When does a Dirac level dive? Critical couplings of the softened Coulomb field tanh(10r)/r in two dimensions

In the continuum in two dimensions (ħ = c = 1, unit mass), the radial Dirac equations are G′ + κG/r = (1 + E − V)F and F′ − κF/r = (1 − E + V)G. Here V = −ζf, with f = tanh(10r)/r. For κ = −1/2, 1/2 and −3/2, bound the ζ at which the lowest level reaches the lower continuum, E = −1. Errors are relative to that ζ.

Bounds are rounded outwards (lower ones down, upper ones up). Errors come from the printed numbers.

At E = −1, eliminating F leaves the form ∫[(G′ + κG/r)²/(ζf) + (2 − ζf)G²] dr, which is positive until the level dives. Completing the square with any y(r) gives ζ ≥ inf L, where L = (2 + y′ − 2κy/r)/((1 + y²)f). Setting the form to zero for a trial G, with averages in G², gives ζ ≤ (1 + √(1 + PK))/P, with P = ⟨f⟩ and K = ⟨(G′/G + κ/r)²/f⟩. From a simple start, and with coefficients from convex optimization, each step adds the term that does best and can be rounded and proved in interval arithmetic, with near ties going to the shorter formula. A few of the others, picked by rank, are compared with it, using unrounded and uncertified optima. The tables give L at a few radii, the lower bound's error, and the time to round and prove it. Errors are measured from the middle of a validated node count's interval.

Take κ = −1/2.
1. With y = 0.7, L = (2 + 0.7/r)/(1.49f) ≥ 0.74, tightest at r ≈ 0.15.
2. Adding r/(0.5 + r) removes 93% of the error. That gain would be 93% as large with ln(1 + 10r) and 50% with r/(0.0025 + r²). The constant drops out. With y = 2.55r/(0.5 + r), y′ + y/r = 10.2(1 + r)/(1 + 2r)² and L ≥ 1.088, tightest at r ≈ 0.099 and 0.80.
3. Adding r/√(0.04 + r²) removes 41% of the error. That gain would be 93% as large with r/(1 + r²) and under 1% with √r. With y = 2.2r/(0.5 + r) + 0.164r/√(0.04 + r²), y′ + y/r = 8.8(1 + r)/(1 + 2r)² + 0.82(2 + 25r²)/(1 + 25r²)^(3/2) and L ≥ 1.098, tightest at r ≈ 0.14 and 0.58.
4. Adding r/(1 + r) removes 61% of the error. That gain would be 84% as large with r/√(0.0025 + r²) and under 1% with a constant. With y = −r/(0.5 + r) + 0.58r/√(0.04 + r²) + 3.675r/(1 + r), y′ + y/r = −4(1 + r)/(1 + 2r)² + 2.9(2 + 25r²)/(1 + 25r²)^(3/2) + 3.675(2 + r)/(1 + r)² and L ≥ 1.1069, tightest at r ≈ 0.16 and 1.0.
A node count gives 1.11247 < ζ < 1.11248.
step | L(0.02) | L(0.083) | L(0.21) | L(0.5) | L(1) | error | time
1 | 2.52 | 0.85 | 0.77 | 1.14 | 1.81 | 33% | 8 ms
2 | 1.166 | 1.091 | 1.120 | 1.109 | 1.097 | 2.2% | 20 ms
3 | 1.196 | 1.113 | 1.103 | 1.099 | 1.130 | 1.3% | 50 ms
4 | 1.1160 | 1.1115 | 1.1086 | 1.1187 | 1.1073 | 0.50% | 90 ms
G = √r e^(−3.3r) has P ≈ 4.44591 and K = ⟨3.3²/f⟩ ≈ 3.43394, so ζ ≤ 1.133 (1.8%).

Take κ = 1/2.
1. With y = −0.7, L = (2 + 0.7/r)/(1.49f) ≥ 0.74, tightest at r ≈ 0.15.
2. Adding 1/√r removes 90% of the error. That gain would be 95% as large with r/(0.02 + r). With y = 1.2 − 0.761/√r, y′ − y/r = −1.2/r + 1.1415/r^(3/2) and L ≥ 1.393, tightest at r ≈ 0.094 and 0.50.
3. Adding r/√(0.04 + r²) removes 57% of the error. That gain would be 93% as large with r/(0.25 + r²). With y = 3 − 1.17/√r − 1.28r/√(0.04 + r²), y′ − y/r = −3/r + 1.755/r^(3/2) + 160r²/(1 + 25r²)^(3/2) and L ≥ 1.434, tightest at r ≈ 0.13 and 0.74.
A node count gives 1.46492 < ζ < 1.46493.
step | L(0.02) | L(0.076) | L(0.19) | L(0.46) | L(1) | error | time
1 | 2.52 | 0.89 | 0.76 | 1.09 | 1.81 | 49% | 8 ms
2 | 1.895 | 1.404 | 1.449 | 1.395 | 1.628 | 4.9% | 40 ms
3 | 1.587 | 1.435 | 1.445 | 1.480 | 1.475 | 2.1% | 80 ms
G = r^(3/2) e^(−5.3r) has P ≈ 3.28804 and K = ⟨(2/r − 5.3)²/f⟩ ≈ 4.57792, so ζ ≤ 1.523 (4.0%). G = r³ e^(−14r^(1/3)) has P ≈ 2.96269 and K = ⟨(3.5/r − 14/(3r^(2/3)))²/f⟩ ≈ 3.46029, so ζ ≤ 1.4698 (0.33%).

Take κ = −3/2.
1. With y = 0.9, L = (2 + 2.7/r)/(1.81f) ≥ 1.77, tightest at r ≈ 0.21.
2. Adding ln(1 + 10r) removes 87% of the error. That gain would be 99% as large with r/(0.5 + r). The constant drops out. With y = 0.677 ln(1 + 10r), y′ + 3y/r = 2.031 ln(1 + 10r)/r + 6.77/(1 + 10r) and L ≥ 2.047, tightest at r ≈ 0.16 and 1.4.
3. Adding r/(0.25 + r²) removes 52% of the error. That gain would be 84% as large with r e^(−2r). With y = 0.56 ln(1 + 10r) + 0.204r/(0.25 + r²), y′ + 3y/r = 1.68 ln(1 + 10r)/r + 5.6/(1 + 10r) + 3.264(1 + 2r²)/(1 + 4r²)² and L ≥ 2.068, tightest at r ≈ 0.16 and 0.57.
A node count gives 2.08750 < ζ < 2.08751.
step | L(0.06) | L(0.13) | L(0.26) | L(0.51) | L(1) | error | time
1 | 2.90 | 1.90 | 1.80 | 2.06 | 2.60 | 15% | 8 ms
2 | 2.246 | 2.055 | 2.084 | 2.105 | 2.059 | 1.9% | 20 ms
3 | 2.226 | 2.075 | 2.084 | 2.070 | 2.120 | 0.93% | 40 ms
G = r^(3/2) e^(−6.5r) has P ≈ 3.89785 and K = ⟨6.5²/f⟩ ≈ 13.2768, so ζ ≤ 2.120 (1.6%). G = r³ e^(−15r^(1/3)) has P ≈ 3.51520 and K = ⟨(1.5/r − 5/r^(2/3))²/f⟩ ≈ 11.2000, so ζ ≤ 2.0920 (0.22%).

The local and trial bounds alone prove that κ = −1/2 dives before κ = 1/2, and prove that κ = 1/2 dives before κ = −3/2.